30 spins with all-to-all anisotropic exchange: bounds from sums of squares

30 spins ½ in a fully symmetric state have antiferromagnetic couplings along x and antiferromagnetic ones along y, in a field (0, 0, 150). On the 31 states of S = 15, with [S_x, S_y] = iS_z,
H = 2 S_x² + S_y² − 150 S_z.
Bound the lowest eigenvalue E.

Bounds are rounded outwards (lower ones down, upper ones up). Gaps and percentages come from the printed numbers, unless stated otherwise.

A coherent state along the unit vector n has ⟨S_x²⟩ = 217.5 n_x² + 7.5, so ⟨H⟩ = 435 n_x² + 217.5 n_y² − 2250 n_z + 22.5. At n = (0, 0, 1), E ≤ −2227.500. At the unrounded minimum the curvatures of ⟨H⟩/S are 179.0 and 208.0, so harmonic fluctuations would lower its −2227.5000 by (√208.0 − √179.0)²/4, to −2227.7720 (uncertified). With m the projection on the unrounded best n, the states m = 14 and 13 lie 194 and 384 above m = 15, and |⟨15|H|13⟩| ≈ 10.4. Mixing m ≥ 13 gives E ≤ −2227.7829 and m ≥ 11 gives E ≤ −2227.7835.

Berezin–Lieb. H is an integral over coherent-state projectors, which resolve the identity, of a function found by S_x → 16 n_x and S_x² → 16·16.5 n_x² − 8. So E is at least that function's minimum on the sphere. The function is 528 n_x² + 264 n_y² − 2400 n_z − 24. Adding 1201.2 (n² − 1) and completing squares, E ≥ −24 − 1201.2 − 1200²/1201.2 ≥ −2424.002.

Real squares. Adding 4.84 times the Casimir S_x² + S_y² + S_z² = 240 gives H + 1161.6 = 6.84 S_x² + 5.84 S_y² + 4.84 S_z² − 150 S_z. Completing each square, E ≥ −1161.6 − 75²/4.84 ≥ −2323.791. Equality would need the sharp values S_x = 0, S_y = 0 and S_z ≈ 15.5, against ΔS_x ΔS_y ≥ |⟨S_z⟩|/2 ≈ 7.75.

Complex squares are positive too, and bring in the commutators:
A = 6.7914 S_x + 6.2715 iS_y, A†A = 46.12311396 S_x² + 39.33171225 S_y² − 42.5922651 S_z,
B = 4.7914 S_z − 71.86425, B†B = 22.95751396 S_z² − 688.6607349 S_z + 5164.4704280625.
With 4.7914 times the Casimir,
H + 1149.936 = 6.7914 S_x² + 5.7914 S_y² + 4.7914 S_z² − 150 S_z = A†A/6.7914 + B†B/4.7914 + r S_y² − 71.86425²/4.7914,
where r = 5.7914 − 6.2715²/6.7914 ≈ 2.5×10⁻⁷ > 0. So E ≥ −1149.936 − 71.86425²/4.7914 ≥ −2227.799.

Diagonalization gives E ≤ −2227.783548, which is about 0.284 below the best coherent state's −2227.5000. Gaps are shares of that 0.284. The ground state's unrounded moments give ⟨A†A/6.7914⟩ ≈ 0.00075, ⟨B†B/4.7914⟩ ≈ 0.014 and ⟨r S_y²⟩ ≈ 2.0×10⁻⁶. The harmonic estimate is too high by 4.1%. The best sums of squares of polynomials of degree d in the spin give these bounds, beside the (uncertified) moments of their dual solutions. Each row has its own certificate, which isn't printed, so d = 1 can beat the rounded squares above.
d | operators | E ≥ | gap | ⟨S_x²⟩ | ⟨S_y²⟩ | ⟨S_z²⟩ | ⟨S_z⟩ | time
1 | 4 | −2227.798508 | 5.3% | 6.93 | 8.12 | 224.95 | 15.00 | 20 ms
2 | 9 | −2227.783549 | 0.00035% | 6.95 | 8.09 | 224.96 | 15.00 | 70 ms
exact | – | −2227.783549 | – | 6.95 | 8.09 | 224.96 | 15.00 | –

For other spins, with the linear terms multiplied by S/15, the energy, that scale and each method's gap are below. The row S = 15 uses the figures above, and the others unrounded ones.
S | E ≤ | scale | Berezin–Lieb | real squares | d = 1 | d = 2
7/2 | −117.311 | 0.0618 | 75966% | 34942% | 25% | ≤0.01%
15/2 | −551.389 | 0.139 | 71112% | 34123% | 11% | ≤0.01%
15 | −2227.783 | 0.284 | 69091% | 33805% | 5.3% | 0.00035%
30 | −8955.572 | 0.572 | 68287% | 33748% | 2.6% | ≤0.01%
60 | −35911.150 | 1.15 | 67840% | 33697% | 1.3% | ≤0.01%